Saturation field of competing exchange on a modulated face-centred cubic lattice, J = (0.4, 1, −1, 0.8)

Spins 1/2 sit on an infinite face-centred cubic lattice with a periodic pattern of couplings. Its 3D cell has four sites (A, B1 to B3), and B1(−1,0,1) is B1 shifted by (−1,0,1) cells. Each cell's 24 bonds form four symmetry classes:
class 1, J₁ = 0.4: A–B1, A–B1(−1,0,1), A–B2(−1,0,0), A–B2(0,−1,0), A–B3, A–B3(0,−1,1) (making sheets)
class 2, J₂ = 1: B1–B2(0,−1,0), B1–B2(0,0,−1), B1–B3, B1–B3(1,−1,0), B2–B3(1,0,0), B2–B3(0,0,1) (making sheets)
class 3, J₃ = −1: A–B1(−1,0,0), A–B1(0,0,1), A–B2, A–B2(−1,−1,0), A–B3(0,−1,0), A–B3(0,0,1) (making separate nets)
class 4, J₄ = 0.8: B1–B2, B1–B2(0,−1,−1), B1–B3(1,0,0), B1–B3(0,−1,0), B2–B3, B2–B3(1,0,1) (making a connected net)
H = Σ J Sᵢ·Sⱼ − h Σ Sᶻᵢ counts each bond once, with ħ = 1. Bound h*, the least h at which the fully polarized state is a ground state.

Bounds are rounded outwards (lower ones down, upper ones up), and a tiny safety margin can shift even round values. Gaps come from the printed bounds.

Let p₁, p₂, p₃, p₄ average the singlet projector Π = 1/4 − S·S by class, and n average ν = 1/2 − Sᶻ. A cell's energy exceeds the polarized state's by −2.4 p₁ − 6p₂ + 6p₃ − 4.8 p₄ + 4hn. Since 0 ≤ Πᵢⱼ ≤ νᵢ + νⱼ, and the antiferromagnetic couplings sum to 2.4 at A and 8 at B1, h* ≤ 8.

Give a magnon, or one flipped spin, the amplitudes u = 0, 1, −1, 0 on A, B1, B2, B3 in every cell. A bond's Π is then (Δu)²/2, and by class Σ(Δu)² is 4 × 1² = 4, 4 × 1² + 2 × 2² = 12, 4 × 1² = 4 and 4 × 1² + 2 × 2² = 12. So h* ≥ (0.4 × 4 + 12 − 4 + 0.8 × 12)/(2 × 2) = 24/5 = 4.8.

A search for compact bound states of two, three or four magnons found none that beats one magnon.

Spread the coefficients of −2.4 p₁ − 6p₂ + 6p₃ − 4.8 p₄ + 4hn over a cluster to make an operator W, perhaps with added terms whose weights cancel over equivalent places. If W ≥ 0, then summing its symmetry copies shows that no state lies below the polarized one, so h* ≤ h. Here is one of 12 clusters tried with tuned weights, the best trade-off of bound and simplicity in its size range:
I, a tetrahedron with two of its 24 neighbours: A, B1, B2, B3, B1(0,0,1), B3(0,0,1)
The table has the best h at which a search by Newton's method certified each, to 0.001, with the number of free weights in brackets.
cluster | sites | equal weights | tuned weights | added pair terms | added three-site terms | gap relative to 4.800 | seconds
I | 6 | 7.366 | 4.801 (5) | 4.801 (11) | 4.801 (16) | 0.021% | 0.9

At h = 4.81, number the sites of I from 1 to 6 and share out these weights evenly:
Π, class 1, total −2.4: −2.4 over 1–2, 1–4
Π, class 2, total −6: −2.4 over 2–4; −2.4 over 3–5, 3–6; −1.2 over 5–6
Π, class 3, total 6: 1.2 over 1–3; 4.8 over 1–5, 1–6
Π, class 4, total −4.8: −4.8 over 2–3, 3–4
ν, A sites, total 4.81: 4.81 over 1
ν, B sites, total 14.43: 8.41 over 2, 4; 4.81 over 3; 1.21 over 5, 6
With 1 to 6 flipped spins, W's lowest levels are 0.0050, 0.010, 1.7, 5.1, 10, 19. Interval Cholesky factorization proves W ≥ 0.0049 outside the polarized state, where it vanishes, so h* ≤ 4.81. The table's 4.801 comes from a separate certificate at that h, with the weights tuned to seven decimals.

The best upper bound is the table's entry for I with tuned weights, whose certificate isn't printed. So 4.800 ≤ h* ≤ 4.801. The two sides are only 0.001 apart.